Concavity in a coupling for atoms coupled to cavities on a wheel with seven spokes

The bonds ⟨ij⟩ are 1–2, 1–7, 1–8, 2–3, 2–8, 3–4, 3–8, 4–5, 4–8, 5–6, 5–8, 6–7, 6–8, 7–8. N bosonic excitations hop by −Σ t(bᵢ†bⱼ + bⱼ†bᵢ). On sites 1, 2, 3, 4, 5, 6 and 7 a two-level atom holds at most one, at energy δ, and elsewhere a cavity holds any number, at energy 0. Bound the lowest eigenvalue E(δ) over the whole range given, and at its midpoint the ground-state mean O of dH/dδ, which is the number of excited atoms.
  (a) N = 3; t = 2; −5 ≤ δ ≤ −1
  (b) N = 3; t = 1; −4 ≤ δ ≤ 0

Bounds are rounded outwards (lower ones down, upper ones up). Percentages come from the rounded numbers as printed.

(a) Use the symmetric wavefunction ψ of the N positions, labelled by the sites' occupations. A hop from a site with n bosons then carries a factor n. No off-diagonal element is positive, so by Perron–Frobenius some ground state is nonnegative and has every symmetry. Up to the site permutations (1 2 3 4 5 6 7) and (1 2)(3 7)(4 6), the amplitudes (with their weights) are ψ₁ on 11100000 (42), ψ₂ on 11010000 (84), ψ₃ on 11001000 (42), ψ₄ on 11000001 (42), ψ₅ on 10101000 (42), ψ₆ on 10100001 (42), ψ₇ on 10010001 (42), ψ₈ on 10000002 (21), ψ₉ on 00000003 (1). The weight w counts the configurations that share an amplitude, times N!/Π nᵢ!. H is symmetric for the squared norm Σ wψ², and ⟨H⟩ = Σ wψ(Hψ)/Σ wψ². On the amplitudes, H acts as
  (Hψ)₁ = 3δψ₁ − 4ψ₂ − 4ψ₄ − 2ψ₆
  (Hψ)₂ = −2ψ₁ + (−2 + 3δ)ψ₂ − 2ψ₃ − 2ψ₄ − 2ψ₅ − 2ψ₆ − 2ψ₇
  (Hψ)₃ = −4ψ₂ + 3δψ₃ − 2ψ₄ − 4ψ₅ − 4ψ₇
  (Hψ)₄ = −4ψ₁ − 4ψ₂ − 2ψ₃ + 2δψ₄ − 4ψ₆ − 4ψ₈
  (Hψ)₅ = −4ψ₂ − 4ψ₃ + (−4 + 3δ)ψ₅ − 4ψ₆ − 2ψ₇
  (Hψ)₆ = −2ψ₁ − 4ψ₂ − 4ψ₄ − 4ψ₅ + 2δψ₆ − 4ψ₇ − 4ψ₈
  (Hψ)₇ = −4ψ₂ − 4ψ₃ − 2ψ₅ − 4ψ₆ + (−4 + 2δ)ψ₇ − 4ψ₈
  (Hψ)₈ = −8ψ₄ − 8ψ₆ − 8ψ₇ + (−4 + δ)ψ₈ − 2ψ₉
  (Hψ)₉ = −42ψ₈

For any positive ψ, the lowest level is a weighted average of the entry-by-entry ratios Hψ/ψ, as the overlap of ψ with that nonnegative ground state shows. So the least ratio is a lower bound (Barta). Barta's bound at the two ends:
  at δ = −5, ψ = (18, 27, 29, 26, 37, 34, 36, 41, 57) gives Hψ = (−550, −819, −887, −798, −1135, −1044, −1102, −1251, −1722) and E ≥ −522/17 ≥ −30.71
  at δ = −1, ψ = (6, 8, 9, 12, 11, 15, 16, 26, 50) gives Hψ = (−128, −178, −191, −262, −237, −334, −350, −574, −1092) and E ≥ −334/15 ≥ −22.27
A minimum of linear functions is concave, so in between E lies above the chord through these bounds: E ≥ −20.16 + 2.11δ.

The trial state (3, 4, 4, 5, 5, 6, 6, 9, 14) gives
  E ≤ [−6048 − 22176 − 11760 − 20160 − 18480 − 30744 − 31752 − 37800 − 5292 + (1134 + 4032 + 2016 + 2100 + 3150 + 3024 + 3024 + 1701)δ]/(378 + 1344 + 672 + 1050 + 1050 + 1512 + 1512 + 1701 + 196) = (−184212 + 20181δ)/9415,
so −26.490 ≤ E(−3) ≤ −25.99. The midpoint's ground state is a trial state at both ends, so E(midpoint ± s) ≤ E(midpoint) ± sO. Thus (−22.27 + 25.99)/2 ≤ O ≤ (−25.99 + 30.71)/2, or 1.860 ≤ O ≤ 2.360. Numerically (uncertified) E(−3) ≈ −26.029 and O ≈ 2.166, so the range is 23% of |O|.

(b) Now
  (Hψ)₁ = 3δψ₁ − 2ψ₂ − 2ψ₄ − ψ₆
  (Hψ)₂ = −ψ₁ + (−1 + 3δ)ψ₂ − ψ₃ − ψ₄ − ψ₅ − ψ₆ − ψ₇
  (Hψ)₃ = −2ψ₂ + 3δψ₃ − ψ₄ − 2ψ₅ − 2ψ₇
  (Hψ)₄ = −2ψ₁ − 2ψ₂ − ψ₃ + 2δψ₄ − 2ψ₆ − 2ψ₈
  (Hψ)₅ = −2ψ₂ − 2ψ₃ + (−2 + 3δ)ψ₅ − 2ψ₆ − ψ₇
  (Hψ)₆ = −ψ₁ − 2ψ₂ − 2ψ₄ − 2ψ₅ + 2δψ₆ − 2ψ₇ − 2ψ₈
  (Hψ)₇ = −2ψ₂ − 2ψ₃ − ψ₅ − 2ψ₆ + (−2 + 2δ)ψ₇ − 2ψ₈
  (Hψ)₈ = −4ψ₄ − 4ψ₆ − 4ψ₇ + (−2 + δ)ψ₈ − ψ₉
  (Hψ)₉ = −21ψ₈

Barta's bound at the two ends:
  at δ = −4, ψ = (23, 36, 40, 27, 52, 36, 38, 34, 38) gives Hψ = (−438, −684, −759, −514, −990, −685, −724, −646, −714) and E ≥ −362/19 ≥ −19.06
  at δ = 0, ψ = (5, 7, 8, 11, 9, 14, 15, 26, 54) gives Hψ = (−50, −69, −73, −112, −91, −141, −149, −266, −546) and E ≥ −133/13 ≥ −10.24
The chord gives E ≥ −10.24 + 2.205δ.

The trial state (2, 3, 3, 3, 4, 4, 4, 5, 7) gives
  E ≤ [−1344 − 5796 − 3150 − 3906 − 5376 − 6720 − 7056 − 6405 − 735 + (504 + 2268 + 1134 + 756 + 2016 + 1344 + 1344 + 525)δ]/(168 + 756 + 378 + 378 + 672 + 672 + 672 + 525 + 49) = (−40488 + 9891δ)/4270,
so −14.650 ≤ E(−2) ≤ −14.11. The ends then give (−10.24 + 14.11)/2 ≤ O ≤ (−14.11 + 19.06)/2, or 1.935 ≤ O ≤ 2.475. Numerically E(−2) ≈ −14.125 and O ≈ 2.275, so the range is 24% of |O|.